A particle in a floor plan of twelve rectangles

· · A B · ·
· · · C D ·
· · · E F G
H I J K · ·
· · L · · ·

The columns are 2, 3, 1, 4, 2 and 1 wide, and the rows, from the top, 1, 2, 1, 4 and 2 high. Bound the lowest eigenvalue λ of the continuum −∇² in the lettered region, with ψ = 0 on its walls. How is the kinetic energy shared between the directions?

Bounds, including the ranges in percent, are rounded outwards (lower ones down, upper ones up). Gaps and those ranges come from the printed bounds.

Enlarging the region lowers λ, so the enclosing 13×10 box gives λ ≥ π²(1/169 + 1/100) ≥ 0.1570. Rounding it into a disc of the same area 66 also lowers it (Faber–Krahn), so λ ≥ 2.4048²π/66 ≥ 0.2752. Along a wall-to-wall chord of length ℓ, the kinetic energy is at least π²/ℓ² per unit probability. Summed over the axis-parallel chords through a point, 1/ℓ² is 1/100 + 1/64 = 41/1600 in K; 1/64 + 1/49 = 113/3136 in E; 1/100 + 1/36 = 17/450 in J; 1/64 + 1/36 = 25/576 in C; 1/64 + 1/25 = 89/1600 in B; 1/100 + 1/16 = 29/400 in H and I; and no less in A, D, F, G and L. So λ ≥ 41π²/1600 ≥ 0.2529.

The inscribed 10×4 rectangle HIJK gives λ ≤ 29π²/400 ≤ 0.7156. A better trial state mixes the normalized ground states of three rectangles, each extended by zero: u₁ on HIJK (10×4, level 0.7156), u₂ on BCEK (4×8, level 0.7711) and u₃ on CDEF (6×3, level 1.371). Where they overlap, (∫uᵢuⱼ, ∫∇uᵢ·∇uⱼ) is (0.273, 0.0692) for u₁u₂; (0.508, 0.218) for u₂u₃. These are rounded to the safe side, and ψ = 10u₁ + 8u₂ + u₃ has ∫ψ² ≥ 216.808 and ∫|∇ψ|² ≤ 136.8414, so λ ≤ 0.6312.

Hersch's method gives each shared edge its own number p, and adds p∫ψ² over that edge to the energy on one side and −p∫ψ² on the other, which changes nothing in total. Each rectangle then separates into intervals with these Robin coefficients at their ends (∞ at walls), and λ is at least the lowest rectangle's level. The table gives each interval's two coefficients and its ground state, with rounded constants and coordinates measured within the rectangle, and adds up the exact levels, each rounded down.

rectangle | x ends: ground state | y ends: ground state | level ≥
A | (∞, −3.07): sinh(3.06x) | (∞, ∞): sin(πy) | −9.342 + 9.869 = 0.527
B | (3.07, ∞): sin(0.727(4−x)) | (−1.01, ∞): sinh(0.173(1−y)) | 0.528 − 0.031 = 0.497
C | (∞, 0.69): sin(0.605x) | (−0.21, 1.01): sin(0.348(2−y) + 0.33) | 0.366 + 0.121 = 0.487
D | (−0.69, ∞): sinh(0.555(2−x)) | (0.2, ∞): sin(0.895(2−y)) | −0.308 + 0.801 = 0.493
E | (∞, 1.25): sin(0.663x) | (−0.13, 0.21): cos(0.227y + 0.52) | 0.440 + 0.051 = 0.491
F | (−1.25, 3.07): sinh(1.24(2−x) + 0.43) | (∞, −0.2): sin(1.43y) | −1.545 + 2.050 = 0.505
G | (−3.07, ∞): sinh(3.06(1−x)) | (∞, ∞): sin(πy) | −9.342 + 9.869 = 0.527
H | (∞, −0.58): sinh(0.352x) | (∞, ∞): sin(πy/4) | −0.124 + 0.616 = 0.492
I | (0.58, −0.38): sinh(0.360x + 0.73) | (∞, ∞): sin(πy/4) | −0.130 + 0.616 = 0.486
J | (0.38, −0.3): sinh(0.182x + 0.52) | (3.06, ∞): sin(0.727(4−y)) | −0.034 + 0.528 = 0.494
K | (0.3, ∞): sin(0.523(4−x)) | (∞, 0.13): sin(0.461y) | 0.273 + 0.212 = 0.485
L | (∞, ∞): sin(πx) | (∞, −3.06): sinh(3.06y) | 9.869 − 9.364 = 0.505

Hence λ ≥ 0.485, set by K. Subdividing tightens this. Each row below uses the optimal p on its grid for the lower bound, and Rayleigh–Ritz with piecewise biquadratic functions for the upper one. Graded parts grow as 1:3:5:… from both ends.

parts per side | numbers p | functions | lower | upper | gap/upper | time
1 | 12 | 25 | 0.488 | 0.576 | 15% | 6 ms
2 equal | 72 | 145 | 0.519 | 0.567 | 8.5% | 10 ms
4 equal | 336 | 673 | 0.539 | 0.562 | 4.1% | 30 ms
8 equal | 1440 | 2881 | 0.5498 | 0.5596 | 1.8% | 0.1 s
8 graded | 1440 | 2881 | 0.5538 | 0.5587 | 0.88% | 0.1 s
16 graded | 5952 | 11905 | 0.5570 | 0.5585 | 0.27% | 0.6 s

The certificate's 0.485 closes 74% of the gap between Faber–Krahn's 0.2752 and the upper bound 0.5585.

Let T be the ground state's kinetic energy along the x axis. Multiplying that term by t is the same as dividing lengths along the axis by √t, and the new level is at most 0.5585 + (t − 1)T.

t | lower | upper | hence
0.25 | 0.28352 | 0.28415 | T ≤ 0.367
0.64 | 0.4437 | 0.4455 | T ≤ 0.319
0.81 | 0.5010 | 0.5031 | T ≤ 0.303
1.21 | 0.6071 | 0.6096 | T ≥ 0.231
1.44 | 0.6530 | 0.6556 | T ≥ 0.214
4 | 0.9690 | 0.9706 | T ≥ 0.136

With 0.5570 ≤ λ ≤ 0.5585, T is 41% to 55% of λ along x (the best trial state has 47.9%).